Onsager's bound for 44 line charges in a round harmonic trap

44 classical line charges (or point vortices) move in a plane: 2 of kind A (charge q = 2, stiffness s = 1), 30 of kind B (charge q = 1, stiffness s = 6) and 12 of kind C (charge q = 2, stiffness s = 8). A pair at distance r has the energy −qq′ ln r, and the trap gives each particle qsρ²/2, where ρ is its distance from the centre. A charge 10 of the same sign is fixed at the centre. Enclose the lowest energy E₀.

Bounds are rounded outwards (lower ones down, upper ones up). Percentage gaps come from the printed bounds.

Onsager's idea is to smear each charge over a disc of radius a. By Newton's theorem that can only lower the repulsions, and it adds the self-energy q²(1/8 − ½ ln a). The result is a charged fluid, whose energy is convex in its density, so it can't lie below the fluid's equilibrium.

The fluid. A layer that encloses the charge y balances at ρ² = y/s, and adds (y/2)(1 − ln(y/s)) per unit charge, whose integral is y²(3/8 − ¼ ln(y/s)). Stiffer kinds lie inside, with empty gaps between them.
kind | y | ρ | energy
C | 10 to 34 | 1.118 to 2.062 | −16.581
B | 34 to 64 | 2.38 to 3.266 | −820.135
A | 64 to 68 | 8 to 8.246 | −421.055
The total is −1257.771.

Smearing also raises a particle's trap energy by (1/4)qsa². The two costs are least at a² = q/s, when the disc has the fluid's density, and then total q²(3/8 − ½ ln a). The table uses the unrounded a.
kind | a | cost each | cost in all
A | 1.4142 | 0.80685 | 1.614
B | 0.4082 | 0.82294 | 24.688
C | 0.5 | 2.88629 | 34.635
Subtracting 60.937 gives E₀ ≥ −1318.71.

The best of 300 numerical descents gives −1318.71 ≤ E₀ ≤ −1310.50. Its particles lie at these ρ:
kind | fluid | crystal | 2a | median distance to the nearest particle of any kind
A | 8.00–8.25 | 2 at 8.05 | 2.83 | 5.21
B | 2.38–3.27 | 30 at 2.67–3.02 | 0.82 | 0.65
C | 1.12–2.06 | 12 at 1.61–1.63 | 1.00 | 0.84

Overlapping discs account for 2.6% of the gap (uncertified, from unrounded values): 30 BB pairs within 0.82, the closest at 0.64 (1.5%) and 12 CC pairs within 1.00, the closest at 0.83 (1.1%). The rest is the smeared crystal's energy above the fluid's. Relative to Σq² = 86, the gap is 9.5%. Other shapes, each at its best size, do no better:
smearing | lower bound | gap
hollow rings | −1322.9 | 14%
Gaussian clouds | −1320.37 | 11%
discs of one radius, 0.478 | −1321.8 | 13%